From D towards DQG, one inequality at a time: HCSi with Si–C at 2 Å, (7e, 7o)

The model geometry is linear, with these bond lengths in Å: Si–C 1.69; C–H 1.09. From there Si–C is set to 2 Å, the pieces moving rigidly. H is the Coulomb Hamiltonian of 7 electrons in the 7 natural orbitals of a ²B₁ CASSCF/cc-pVDZ solution, with 7 inner orbitals (5 a₁, 1 b₁, 1 b₂) kept full. This finite model is defined by its integrals in double precision, and its lower bounds say nothing about the continuum.

Orbitals (C2v labels; main atomic weights):
1 (a₁): σ(Si–C); Si 3s 62%, C 2p 19%
2 (a₁): mixed σ; Si 3p 39%, Si 3s 29%, C 2s 18%
3 (b₂): π(Si–C); C 2p 55%, Si 3p 44%
4 (b₁): π(Si–C); C 2p 74%, Si 3p 25%
5 (b₂): π*(Si–C); Si 3p 55%, C 2p 45%
6 (b₁): π*(Si–C); Si 3p 73%, C 2p 24%
7 (a₁): σ*(Si–C); Si 3p 56%, C 2s 22%

The determinant Φ with occupations |2221000⟩ and unpaired spins up lies at −327.1933 hartree. E is H's lowest doublet eigenvalue, in millihartree (mEh) from there, and −E will be called the correlation energy. Starting from the D lower bound, how much does each short violated inequality of type Q or G buy?

Energy bounds are rounded outwards (lower ones down, upper ones up). The gaps and percentages that follow come from the printed numbers.

⟨H⟩ is linear in the one- and two-electron density matrices (the moments), so its minimum under conditions that every state obeys is a lower bound, here certified in interval arithmetic. The minimizing moments are called the optimum. With annihilators a, occupations n = a†a and their total N, ⟨B†B⟩ ≥ 0 for any linear combination B of monomials aa (D), a†a† (Q) or a†a (G). With S_z = S = 1/2, the sum rules are ⟨X(N↑ − 4)⟩ = ⟨X(N↓ − 3)⟩ = ⟨XS₊⟩ = 0 for X = 1 or a†a.

Full CI (196 ²B₁ functions) gives a state Ψ with the leading weights |2221000⟩ 0.853, |2201200⟩ 0.054, |2210110⟩ 0.019, |2211100⟩ 0.013, |2111101⟩ 0.010, |2021020⟩ 0.0070 and occupations 1.971, 1.940, 1.828, 0.976, 0.176, 0.065, 0.045. Another doublet lies only about 7.9 mEh higher, so an optimum may resemble a mixture of states more than Ψ. Ψ proves E ≤ −104.7 and is numerically exact, so a lower bound's gap to that is its own slack. D gives E ≥ −2882.7, a gap of 2653% of the correlation energy, and DQG gives E ≥ −129.3 (23%, in 0.3 s). Each step below finds a few monomials that expose a violation in the last optimum, imposes the condition on all their combinations (a small block of its matrix), and minimizes again. Progress is given as a share of the way from D to DQG. Moments are uncertified, and those of the D optimum include the occupations 3.013, 3.381, 0.022, 0.029, 0.022, 0.029, 0.504.

Step 1. The optimum violates G on orbitals 1 [σ(Si–C)] and 2 [mixed σ]. For B = a†₂↑a₁↑, B†B = n₁↑(1−n₂↑) = n₁↑ − n₁↑n₂↑ has the mean 0.028 in Ψ, but −3.332 in that optimum. Then E ≥ −2434.3, up by 448.4, and 16% of the way.

Step 2. The optimum violates G on orbitals 1 [σ(Si–C)] and 2 [mixed σ]. Take B₁ = a†₁↓a₂↑ and B₂ = a†₂↓a₁↑.
rounded mean of | Ψ | after step 1
B₁†B₁ = (1−n₁↓)n₂↑ = n₂↑ − n₁↓n₂↑ | 0.010 | 0.366
B₂†B₂ = n₁↑(1−n₂↓) = n₁↑ − n₁↑n₂↓ | 0.027 | 0.054
B₁†B₂ = a†₂↑a₁↓a†₂↓a₁↑ = −a†₂↑a†₂↓a₁↓a₁↑ | −0.008 | 2.176
In the last column the cross term's size exceeds the Cauchy–Schwarz limit √(0.366×0.054) = 0.141. For B = B₁ − B₂, ⟨B†B⟩ = 0.366 + 0.054 − 2×2.176 = −3.932, against 0.053 in Ψ. Then E ≥ −2156.5, up by 277.8, and 26% of the way.

Step 3. The optimum violates G on orbitals 1 [σ(Si–C)] and 3 [π(Si–C)]. For B = a†₁↑a₃↑, B†B = (1−n₁↑)n₃↑ = n₃↑ − n₁↑n₃↑ has the mean 0.011 in Ψ, but −1.441 in that optimum. Then E ≥ −2136.7, up by 19.8, and 27% of the way.

Step 4. The optimum violates G on orbitals 1 [σ(Si–C)] and 4 [π(Si–C)]. For B = a†₁↑a₄↑, B†B = (1−n₁↑)n₄↑ = n₄↑ − n₁↑n₄↑ has the mean 0.012 in Ψ, but −1.607 in that optimum. Then E ≥ −2084.5, up by 52.2, and 29% of the way.

Step 5. The optimum violates G on orbitals 1 [σ(Si–C)], 2 [mixed σ] and 3 [π(Si–C)]. Take B₁ = a†₁↓a₃↑ and B₂ = a†₂↓a₃↑.
rounded mean of | Ψ | after step 4
B₁†B₁ = (1−n₁↓)n₃↑ = n₃↑ − n₁↓n₃↑ | 0.012 | −0.355
B₂†B₂ = (1−n₂↓)n₃↑ = n₃↑ − n₂↓n₃↑ | 0.024 | −0.439
B₁†B₂ = −n₃↑a†₂↓a₁↓ | −0.002 | 1.098
The last column's −0.439 for B₂ is already impossible, and the cross term makes it worse. For B = B₁ − B₂, ⟨B†B⟩ = −0.355 − 0.439 − 2×1.098 = −2.990, against 0.040 in Ψ. Then E ≥ −2042.9, up by 41.6, and 31% of the way.

Step 6. The optimum violates G on orbitals 1 [σ(Si–C)], 2 [mixed σ], 4 [π(Si–C)] and 6 [π*(Si–C)]. Take B₁ = a†₂↑a₆↓ and B₂ = a†₁↑a₄↓.
rounded mean of | Ψ | after step 5
B₁†B₁ = (1−n₂↑)n₆↓ = n₆↓ − n₂↑n₆↓ | 0.010 | −0.229
B₂†B₂ = (1−n₁↑)n₄↓ = n₄↓ − n₁↑n₄↓ | 0.002 | −0.346
B₁†B₂ = a†₆↓a₂↑a†₁↑a₄↓ = −a†₁↑a†₆↓a₄↓a₂↑ | 0.004 | 1.019
The last column's −0.346 for B₂ is already impossible, and the cross term makes it worse. For B = B₁ − B₂, ⟨B†B⟩ = −0.229 − 0.346 − 2×1.019 = −2.613, against 0.004 in Ψ. Then E ≥ −1995.0, up by 47.9, and 32% of the way.

Step 7. The optimum violates G on orbitals 1 [σ(Si–C)], 2 [mixed σ], 3 [π(Si–C)] and 5 [π*(Si–C)]. Take B₁ = a†₂↑a₅↓ and B₂ = a†₁↑a₃↓.
rounded mean of | Ψ | after step 6
B₁†B₁ = (1−n₂↑)n₅↓ = n₅↓ − n₂↑n₅↓ | 0.009 | −0.135
B₂†B₂ = (1−n₁↑)n₃↓ = n₃↓ − n₁↑n₃↓ | 0.008 | −0.274
B₁†B₂ = a†₅↓a₂↑a†₁↑a₃↓ = −a†₁↑a†₅↓a₃↓a₂↑ | 0.000 | −1.215
The last column's −0.274 for B₂ is already impossible, and the cross term makes it worse. For B = B₁ + B₂, ⟨B†B⟩ = −0.135 − 0.274 − 2×1.215 = −2.839, against 0.017 in Ψ. Then E ≥ −1919.6, up by 75.4, and 35% of the way.

Step 8. The optimum violates G on orbitals 1 [σ(Si–C)], 2 [mixed σ], 4 [π(Si–C)] and 6 [π*(Si–C)]. Take B₁ = a†₂↑a₆↑ and B₂ = a†₁↑a₄↑.
rounded mean of | Ψ | after step 7
B₁†B₁ = (1−n₂↑)n₆↑ = n₆↑ − n₂↑n₆↑ | 0.016 | 0.230
B₂†B₂ = (1−n₁↑)n₄↑ = n₄↑ − n₁↑n₄↑ | 0.012 | 0.000
B₁†B₂ = a†₆↑a₂↑a†₁↑a₄↑ = −a†₁↑a†₆↑a₄↑a₂↑ | 0.001 | 1.079
In the last column B₂ has a mean square of about zero, which by Cauchy–Schwarz leaves no room for such a cross term. For B = B₁ − B₂, ⟨B†B⟩ = 0.230 + 0.000 − 2×1.079 = −1.928, against 0.026 in Ψ. Then E ≥ −1903.5, up by 16.1, and 36% of the way.

Step 9. The optimum violates G on orbitals 1 [σ(Si–C)], 2 [mixed σ] and 7 [σ*(Si–C)]. Take B₁ = a†₁↑a₂↑ and B₂ = a†₂↓a₇↓.
rounded mean of | Ψ | after step 8
B₁†B₁ = (1−n₁↑)n₂↑ = n₂↑ − n₁↑n₂↑ | 0.012 | −0.058
B₂†B₂ = (1−n₂↓)n₇↓ = n₇↓ − n₂↓n₇↓ | 0.015 | −0.068
B₁†B₂ = a†₂↑a₁↑a†₂↓a₇↓ = a†₂↑a†₂↓a₇↓a₁↑ | 0.000 | 0.751
The last column's −0.068 for B₂ is already impossible, and the cross term makes it worse. For B = B₁ − B₂, ⟨B†B⟩ = −0.058 − 0.068 − 2×0.751 = −1.628, against 0.027 in Ψ. Then E ≥ −1859.8, up by 43.7, and 37% of the way.

Step 10. The optimum violates G on orbitals 1 [σ(Si–C)], 2 [mixed σ], 4 [π(Si–C)] and 6 [π*(Si–C)]. Take B₁ = a†₂↑a₆↑ and B₂ = a†₁↓a₄↓.
rounded mean of | Ψ | after step 9
B₁†B₁ = (1−n₂↑)n₆↑ = n₆↑ − n₂↑n₆↑ | 0.016 | 0.000
B₂†B₂ = (1−n₁↓)n₄↓ = n₄↓ − n₁↓n₄↓ | 0.004 | −0.310
B₁†B₂ = a†₆↑a₂↑a†₁↓a₄↓ = −a†₁↓a†₆↑a₄↓a₂↑ | 0.000 | −1.218
The last column's −0.310 for B₂ is already impossible, and the cross term makes it worse. For B = B₁ + B₂, ⟨B†B⟩ = 0.000 − 0.310 − 2×1.218 = −2.746, against 0.020 in Ψ. Then E ≥ −1831.7, up by 28.1, and 38% of the way.

Some later steps, taken in the same way:
step | type | the block's lowest eigenvalue | E ≥ | of the way | gap over −E
15 | G | −0.82 | −1735.4 | 42% | 1557%
20 | G | −0.72 | −1593.8 | 47% | 1422%
30 | G | −0.30 | −1484.8 | 51% | 1318%
40 | G | −0.35 | −1434.4 | 53% | 1270%

At step 10, withdrawing the block of step 1, 2, 3, 4, 5, 6, 7, 8, 9 or 10 would cost 3.5, 354.5, 60.2, under 0.1, 26.6, 81.7, 133.2, 24.2, 56.4 or 28.1 mEh. After step 40, the whole matrices still have an eigenvalue of −0.47 in Q and −2.7 in G.